7 repelling beads joined by 9 springs

Classical beads a to g move in three dimensions. Each of the springs ab, ae, bc, bd, be, cd, de, df, dg has the energy r²/2, and each of the 21 pairs of beads adds 1/r, r being their distance. Springs can cross. Enclose the lowest energy E₀.

Bounds are rounded outwards (lower ones down, upper ones up), the best c down, and energies in other dimensions up. Gaps come from the printed bounds.

For any w > 0, 1/r ≥ m(w) − wr²/2 with m = (3/2)w^(1/3), and equality at w = 1/r³. Giving each pair a weight w leaves Σ m(w) plus a quadratic form in the positions, with the matrix Ω = L − L(w), where L is the springs' graph Laplacian and L(w) that of the weights. So Ω ⪰ 0 proves E₀ ≥ Σ m(w).

Equal weights. The degrees are 2, 4, 2, 5, 3, 1, 1, and det(λ − L) = λ(λ − 1)(λ⁵ − 17λ⁴ + 106λ³ − 296λ² + 359λ − 147). Its lowest nonzero root, 0.83018, must cover the eigenvalue 7w of L(w), so w = 0.1185 (rounded down) and E₀ ≥ 15.47.

Paths. There are 9, 10, 2 pairs at graph distances D = 1, 2, 3. Try w = c/D³. By Cauchy–Schwarz a pair's r² is at most D times the sum of r² along a shortest path, so it loads each spring there by c/D², shared equally among such paths. The loads, divided by c, are
df dg: 1 + 4/4 + 1/9 = 2.1111
de: 1 + 3/4 + 1/9 = 1.8611
bd: 1 + (5/2)/4 + 1/9 = 1.7361
cd: 1 + (5/2)/4 = 1.625
ab: 1 + (3/2)/4 + 1/9 = 1.4861
bc: 1 + (3/2)/4 = 1.375
ae: 1 + (1/2)/4 + 1/9 = 1.2361
be: 1 + (1/2)/4 = 1.125
Loads up to 1 keep Ω ⪰ 0, so c ≈ 0.4737. The unrounded c gives m ≈ 1.1693, 0.5846, 0.3898 and E₀ ≥ 17.14. Testing Ω directly allows c = 0.5809, for 18.35.

Free weights. E is convex in the Gram matrix of the beads, so its minimum in 6 dimensions is easy to find, and its unrounded distances give the best w, here rounded down.
pairs | D | r | w | m
ab | 1 | 1.163 | 0.636 | 1.2900
ae | 1 | 1.072 | 0.811 | 1.3988
bc | 1 | 1.089 | 0.774 | 1.3772
bd | 1 | 1.211 | 0.563 | 1.2386
be | 1 | 0.968 | 1.1 | 1.5484
cd | 1 | 1.203 | 0.573 | 1.2459
de | 1 | 1.306 | 0.448 | 1.1478
df dg | 1 | 1.348 | 0.408 | 1.1125
ac | 2 | 2.232 | 0.0899 | 0.6720
ad | 2 | 2.171 | 0.0977 | 0.6909
bf bg | 2 | 2.373 | 0.0747 | 0.6317
ce | 2 | 1.904 | 0.144 | 0.7862
cf cg | 2 | 2.152 | 0.1 | 0.6962
ef eg | 2 | 2.310 | 0.0811 | 0.6493
fg | 2 | 1.871 | 0.152 | 0.8005
af ag | 3 | 3.228 | 0.0297 | 0.4645
Ω has the diagonal 0.306, 0.778, 0.219, 2.502, 0.335, 0.155, 0.155, and exact elimination finds only the positive pivots 0.306, 0.345, 0.152, 0.05, 0.002, 0.001. So E₀ ≥ 19.304. Weights of 14 digits (<0.01 s) give 19.315583, and with the best of 150 descents in 3D,
19.315583 ≤ E₀ ≤ 19.315584.

Relative to the upper bound, the gap is 20% with equal weights, 11% with paths, 5.0% with the best c and under 0.0001% with free weights. The relaxed optimum spans 3 dimensions (numerically), with Σx² = 7.93, 1.99, 1.75 along its principal axes. The best energies found in 1D (22.4996) and in 2D (19.3991) obey the same bound.